How much do the electrons of At⁶⁸⁺ repel?

At⁶⁸⁺ (chlorine-like astatine) has 17 electrons and a fixed nucleus, with H = Σᵢ(−½∇ᵢ² − 85/rᵢ) + W (continuum, nonrelativistic, atomic units), where W sums 1/rᵢⱼ over 136 pairs. Bound ⟨W⟩ and ⟨Σ1/rᵢ⟩ in an exact ground state, of energy E.

Bounds are rounded outwards (lower ones down, upper ones up). The gap and percentages come from the printed numbers.

The Hartree–Fock determinant [Ne] 3s² 3p⁵ ²P° gives E ≤ −15899. So for any number t, a lower bound L on H + tW gives, in the ground state, t⟨W⟩ ≥ L − E ≥ L + 15899. Smearing the 17 electrons to Gaussians of width s lowers their repulsion, and their difference from a screening charge (charges q shaped like exp(−r²/a²)) has a positive Coulomb energy. Dropping that square gives Onsager's inequality W ≥ Σᵢu(rᵢ) − D, with u(r) = maxₛ[Σq erf(r/√(a² + s²))/r − 1/(√(2π)s)] and D = ΣΣqq′/√(π(a² + a′²)). That leaves independent electrons, whose lowest levels we add up. At t = 0, (q, a) = (1.8, 0.018), (6.6, 0.051), (8.5, 0.15) gives D ≤ 1366.40 (the unrounded sum of self-energies near 71.8, 341, 192 and cross terms near 248, 114, 400). At a few radii, with one term for each Gaussian and the smeared electron's self-energy last, adding the terms as rounded:

r | best s | u(r) | screened charge 85 − ru
0.01 | 0.012 | 88 + 140 + 64 − 33 = 259 | 82.4
0.02 | 0.015 | 70 + 134 + 63 − 27 = 240 | 80.2
0.05 | 0.025 | 35.2 + 103.9 + 60.9 − 16.0 = 184.0 | 75.8
0.1 | 0.044 | 17.9 + 63.6 + 53.9 − 9.1 = 126.3 | 72.4
0.2 | 0.086 | 9.0 + 32.8 + 38.2 − 4.6 = 75.4 | 69.9
0.5 | 0.24 | 3.59 + 13.15 + 16.79 − 1.66 = 31.87 | 69.1

Lower bounds on the filled levels of −½∇² − 85/r + u are 1s² −3369.00, 2s² −743.04, 2p⁶ −728.30, 3s² −304.29, 3p⁵ −298.37, so E ≥ −14694.31 − 1366.40 ≥ −16061. That gap, 162 or 1.0% of the upper bound's size, gets divided by t, so t can't be small, while a large t distorts the atom.

The ground state's kinetic energy is |E| (virial theorem), so rescaling it gives the sharper 2|E| − t⟨W⟩ ≤ 2√(|E||L|). As |E| − √(|E||L|) grows with |E| here, 15899 may stand for |E|. The table shows both versions.

t | L | ⟨W⟩, plain | ⟨W⟩, rescaled
−1 | −17260 | ≤ 1361 | ≤ 1334
−0.95 | −17198 | ≤ 1368 | ≤ 1341
−0.7 | −16892 | ≤ 1419 | ≤ 1398
−0.5 | −16651 | ≤ 1504 | ≤ 1487
−0.2 | −16295 | ≤ 1980 | ≤ 1968
0.5 | −15491 | ≥ 816 | ≥ 821
1 | −14941 | ≥ 958 | ≥ 972
1.5 | −14411 | ≥ 992 | ≥ 1016
2 | −13903 | ≥ 998 | ≥ 1031
3 | −12950 | ≥ 983 | ≥ 1033
5 | −11352 | ≥ 909 | ≥ 985

At t = −1, the repulsion is gone, and L = −85²(2/2 + 8/8 + 7/18). Hence ⟨W⟩ ≤ 2(15899 − √(15899 × 17260))/(−1) ≤ 1334.

At t = 3, with u and D multiplied by 4, (q, a) = (2, 0.019), (7, 0.063), (7.9, 0.22) gives 4D ≤ 4403.73 (the unrounded sum of self-energies near 336, 1241, 453 and cross terms near 960, 323, 1091) and, per electron, the lower bounds 1s² −2769.71, 2s² −351.06, 2p⁶ −305.80, 3s² −76.42, 3p⁵ −63.39, so H + tW ≥ −8546.13 − 4403.73 ≥ −12950. Hence ⟨W⟩ ≥ 2(15899 − √(15899 × 12950))/3 ≥ 1033.

So 1033 ≤ ⟨W⟩ ≤ 1334, around the determinant's 1311. The width is 23% of that value and 1.9 times the energy gap, and rescaling removed 17% of the plain interval. The virial theorem also gives 85⟨Σ1/rᵢ⟩ = ⟨W⟩ + 2|E|, so ⟨Σ1/rᵢ⟩ is between (1033 + 31798)/85 ≥ 386.2 and (1334 + 32122)/85 ≤ 393.6. The determinant has 2 × 84.46 + 2 × 20.20 + 6 × 20.17 + 2 × 8.50 + 5 × 8.44 ≈ 389.5, subshell by subshell. The ratio of repulsion to nuclear attraction, ⟨W⟩/(⟨W⟩ + 2|E|), lies between 0.031 and 0.041.